Kerr modes with hopping on a star with three arms

The a are boson annihilation operators, with no limit on the numbers n = a†a. Enclose the lowest eigenvalue E₀ of
  (a) H = −4a₂†a₂ − 4a₃†a₃ − 4a₄†a₄ + a₁†²a₁² + a₂†²a₂² + a₃†²a₃² + a₄†²a₄² − (6a₂†a₁ + 6a₃†a₁ + 6a₄†a₁ + h.c.)
  (b) H = a₁†a₁ − 4a₂†a₂ − 4a₃†a₃ − 4a₄†a₄ + a₁†²a₁² + a₂†²a₂² + a₃†²a₃² + a₄†²a₄² − (6a₂†a₁ + 6a₃†a₁ + 6a₄†a₁ + h.c.)
  (c) H = 2a₁†a₁ + a₂†a₂ + a₃†a₃ + 4a₄†a₄ + a₁†²a₁² + a₂†²a₂² + a₃†²a₃² + a₄†²a₄² − (6a₂†a₁ + 6a₃†a₁ + 6a₄†a₁ + h.c.)
  (d) H = −8a₁†a₁ − 8a₂†a₂ − 8a₃†a₃ − 8a₄†a₄ + a₁†²a₁² + a₂†²a₂² + a₃†²a₃² + a₄†²a₄² − (4a₂†a₁ + 4a₃†a₁ + 4a₄†a₁ + h.c.)

(a) With |A|² = A†A, put each term that changes the n's into a square:
  (3/10)|4a₁ − 5a₂|² = (24/5)a₁†a₁ + (15/2)a₂†a₂ − (6a₂†a₁ + h.c.)
  (3/10)|4a₁ − 5a₃|² = (24/5)a₁†a₁ + (15/2)a₃†a₃ − (6a₃†a₁ + h.c.)
  (3/10)|4a₁ − 5a₄|² = (24/5)a₁†a₁ + (15/2)a₄†a₄ − (6a₄†a₁ + h.c.)
Since a†²a² = n(n − 1), what is left is a function of each whole number n:
  n₁(n₁ − 1) − (72/5)n₁ ≥ −296/5, at n₁ = 8
  n₂(n₂ − 1) − (23/2)n₂ ≥ −39, at n₂ = 6
  n₃(n₃ − 1) − (23/2)n₃ ≥ −39, at n₃ = 6
  n₄(n₄ − 1) − (23/2)n₄ ≥ −39, at n₄ = 6
The squares are nonnegative, so adding all this gives E₀ ≥ −881/5 = −176.2.

For an upper bound, take coherent states with α = (2.8, 2.4, 2.4, 2.4), which replace each a and a† by its α. Then ⟨H⟩ = −4·5.76 − 4·5.76 − 4·5.76 + 61.4656 + 33.1776 + 33.1776 + 33.1776 − 12·6.72 − 12·6.72 − 12·6.72 = −150.0416.

Hence −176.2 ≤ E₀ ≤ −150.0416, a gap of 17% of the trial energy's depth below the vacuum (at 0).

(b) Take
  6|a₁ − a₂|² = 6a₁†a₁ + 6a₂†a₂ − (6a₂†a₁ + h.c.)
  (3/10)|4a₁ − 5a₃|² = (24/5)a₁†a₁ + (15/2)a₃†a₃ − (6a₃†a₁ + h.c.)
  (3/10)|4a₁ − 5a₄|² = (24/5)a₁†a₁ + (15/2)a₄†a₄ − (6a₄†a₁ + h.c.)
What is left is
  n₁(n₁ − 1) − (73/5)n₁ ≥ −304/5, at n₁ = 8
  n₂(n₂ − 1) − 10n₂ ≥ −30, at n₂ = 5
  n₃(n₃ − 1) − (23/2)n₃ ≥ −39, at n₃ = 6
  n₄(n₄ − 1) − (23/2)n₄ ≥ −39, at n₄ = 6
So E₀ ≥ −844/5 = −168.8.

For an upper bound, take coherent states with α = (2.8, 2.4, 2.4, 2.4). Then ⟨H⟩ = 7.84 − 4·5.76 − 4·5.76 − 4·5.76 + 61.4656 + 33.1776 + 33.1776 + 33.1776 − 12·6.72 − 12·6.72 − 12·6.72 = −142.2016.

Hence −168.8 ≤ E₀ ≤ −142.2016, a gap of 19% of the trial energy's depth below the vacuum (at 0).

(c) Take
  (3/10)|4a₁ − 5a₂|² = (24/5)a₁†a₁ + (15/2)a₂†a₂ − (6a₂†a₁ + h.c.)
  (3/10)|4a₁ − 5a₃|² = (24/5)a₁†a₁ + (15/2)a₃†a₃ − (6a₃†a₁ + h.c.)
  |2a₁ − 3a₄|² = 4a₁†a₁ + 9a₄†a₄ − (6a₄†a₁ + h.c.)
What is left is
  n₁(n₁ − 1) − (58/5)n₁ ≥ −198/5, at n₁ = 6
  n₂(n₂ − 1) − (13/2)n₂ ≥ −14, at n₂ = 4
  n₃(n₃ − 1) − (13/2)n₃ ≥ −14, at n₃ = 4
  n₄(n₄ − 1) − 5n₄ ≥ −9, at n₄ = 3
So E₀ ≥ −383/5 = −76.6.

For an upper bound, take coherent states with α = (2.4, 1.8, 1.8, 1.6). Then ⟨H⟩ = 2·5.76 + 3.24 + 3.24 + 4·2.56 + 33.1776 + 10.4976 + 10.4976 + 6.5536 − 12·4.32 − 12·4.32 − 12·3.84 = −60.7936.

Hence −76.6 ≤ E₀ ≤ −60.7936, a gap of 26% of the trial energy's depth below the vacuum (at 0).

(d) Take
  4|a₁ − a₂|² = 4a₁†a₁ + 4a₂†a₂ − (4a₂†a₁ + h.c.)
  (1/5)|4a₁ − 5a₃|² = (16/5)a₁†a₁ + 5a₃†a₃ − (4a₃†a₁ + h.c.)
  (1/5)|4a₁ − 5a₄|² = (16/5)a₁†a₁ + 5a₄†a₄ − (4a₄†a₁ + h.c.)
What is left is
  n₁(n₁ − 1) − (92/5)n₁ ≥ −94, at n₁ = 10
  n₂(n₂ − 1) − 12n₂ ≥ −42, at n₂ = 6
  n₃(n₃ − 1) − 13n₃ ≥ −49, at n₃ = 7
  n₄(n₄ − 1) − 13n₄ ≥ −49, at n₄ = 7
So E₀ ≥ −234.

For an upper bound, take coherent states with α = (3, 2.5, 2.5, 2.5). Then ⟨H⟩ = −8·9 − 8·6.25 − 8·6.25 − 8·6.25 + 81 + 39.0625 + 39.0625 + 39.0625 − 8·7.5 − 8·7.5 − 8·7.5 = −203.8125.

Hence −234 ≤ E₀ ≤ −203.8125, a gap of 15% of the trial energy's depth below the vacuum (at 0).